Seven quantum particles joined as a network of 8 bonds: bounds from springs

Seven distinguishable particles of mass 1 move in the two-dimensional continuum at zero total momentum. They are bonded along 14, 15, 23, 24, 25, 26, 27, 45, and H = Σpᵢ²/2mᵢ + Σ_bonds v(r), with ħ = 1. Bound the ground-state energy E for v = ln r and v = r.

Bounds are rounded outwards (lower ones down, upper ones up), and the constants in their formulas in the safe direction; error margins can move even an exact value by one in its last digit. Percentages come from the printed numbers.

If the kinetic energy is at least Σap², with each p conjugate to its bond, then E is at least the sum of the lowest levels e(a) of ap² + v. The naive split divides each particle's 1/2m equally among its bonds. Any springs kr²/2 on the bonds give a split that wastes nothing: if their ground state has ⟨r²⟩ = D on a bond, then a = kD²/2 and p = Σₗ⟨rₗ·r⟩pₗ/⟨r²⟩ (optimized Hall–Post). In the tables D, a and e are rounded down in turn, and sums count each bond of a row. For k = 1 the normal modes' z = ω² solve (z − 1)²(z − 4)(z³ − 10z² + 26z − 14) = 0, and are 0.727, 1, 1, 3.14, 4, 6.13, so Σω = ΣD ≈ 9.101.
bonds | naive a | D | a
14, 15 | 1/4 + 1/6 = 5/12 | 1.100141 | 0.605155
23, 26, 27 | 1/10 + 1/2 = 3/5 | 1.287400 | 0.828699
24, 25 | 1/10 + 1/6 = 4/15 | 1.019329 | 0.519515
45 | 1/6 + 1/6 = 1/3 | 0.999999 | 0.499999

For v = ln r, scaling gives e(a) ≥ 0.526508 + (ln a)/2. The best springs obey k ∝ 1/D, solved by iteration (0.06 s) and rounded.
bond | naive e | e at k = 1 | tuned k | D | a | e
14 (×2) | 0.0887 | 0.2753 | 0.88 | 1.16056 | 0.59263 | 0.2649
23 (×3) | 0.2710 | 0.4325 | 0.64 | 1.59450 | 0.81357 | 0.4233
24 (×2) | −0.1344 | 0.1990 | 0.97 | 1.05262 | 0.53738 | 0.2159
45 | −0.0228 | 0.1799 | 1 | 1.01929 | 0.51947 | 0.1990
Summing over bonds gives E ≥ 0.6988 (naive), 2.4260 (k = 1) and 2.4305 (tuned k). Parabolas α + 0.96 kr²/2 that touch v lie above it, so envelope theory gives Σα + Σω ≤ −3.0089 + 8.1655 × √0.96, and E ≤ 4.9917. A Gaussian with variances sD has ⟨H⟩ ≤ 2.0414/s + 4 ln s + 1.3734, so E ≤ 2.6828 at s = 0.51. Write it as exp(−ρ²/4s). Any function of this hyperradius ρ sees at most −0.68047∇² + 8 ln ρ − 8.2236 in 12 dimensions, the operator that reproduces those terms, so E ≤ 2.6285.
Thus 2.4305 ≤ E ≤ 2.6285. Relative to ⟨T⟩ = 4, the three splits fall short by 48%, 5.1% and 5.0%, and the envelope misses by 59%. Tuning the springs closes 2% of the gap left at k = 1.

For v = r, scaling gives e(a) ≥ 1.73721 a^(1/3). The best springs obey k ∝ 1/√D, solved by iteration (0.06 s) and rounded.
bond | naive e | e at k = 1 | tuned k | D | a | e
14 (×2) | 1.297 | 1.46940 | 0.95 | 1.123881 | 0.599976 | 1.46520
23 (×3) | 1.465 | 1.63174 | 0.85 | 1.391877 | 0.823361 | 1.62822
24 (×2) | 1.118 | 1.39653 | 0.99 | 1.031361 | 0.526534 | 1.40279
45 | 1.204 | 1.37882 | 1 | 1.007585 | 0.507613 | 1.38578
Summing over bonds gives E ≥ 10.429 (naive), 12.00590 (k = 1) and 12.00642 (tuned k). Parabolas α + 0.994 kr²/2 that touch v lie above it, so envelope theory gives Σα + Σω ≤ 4.354 + 8.735 × √0.994, and E ≤ 13.063. A Gaussian with variances sD has ⟨H⟩ ≤ 2.1836/s + 10.897 √s, so E ≤ 12.052 at s = 0.544. Functions of its hyperradius see at most −0.72787∇² + 3.2119 ρ in 12 dimensions, so E ≤ 12.041.
Thus 12.00642 ≤ E ≤ 12.041. Relative to the best upper bound, the three splits fall short by 13%, 0.29% and 0.29%, and the envelope misses by 8.5%. Tuning the springs closes 1% of the gap left at k = 1.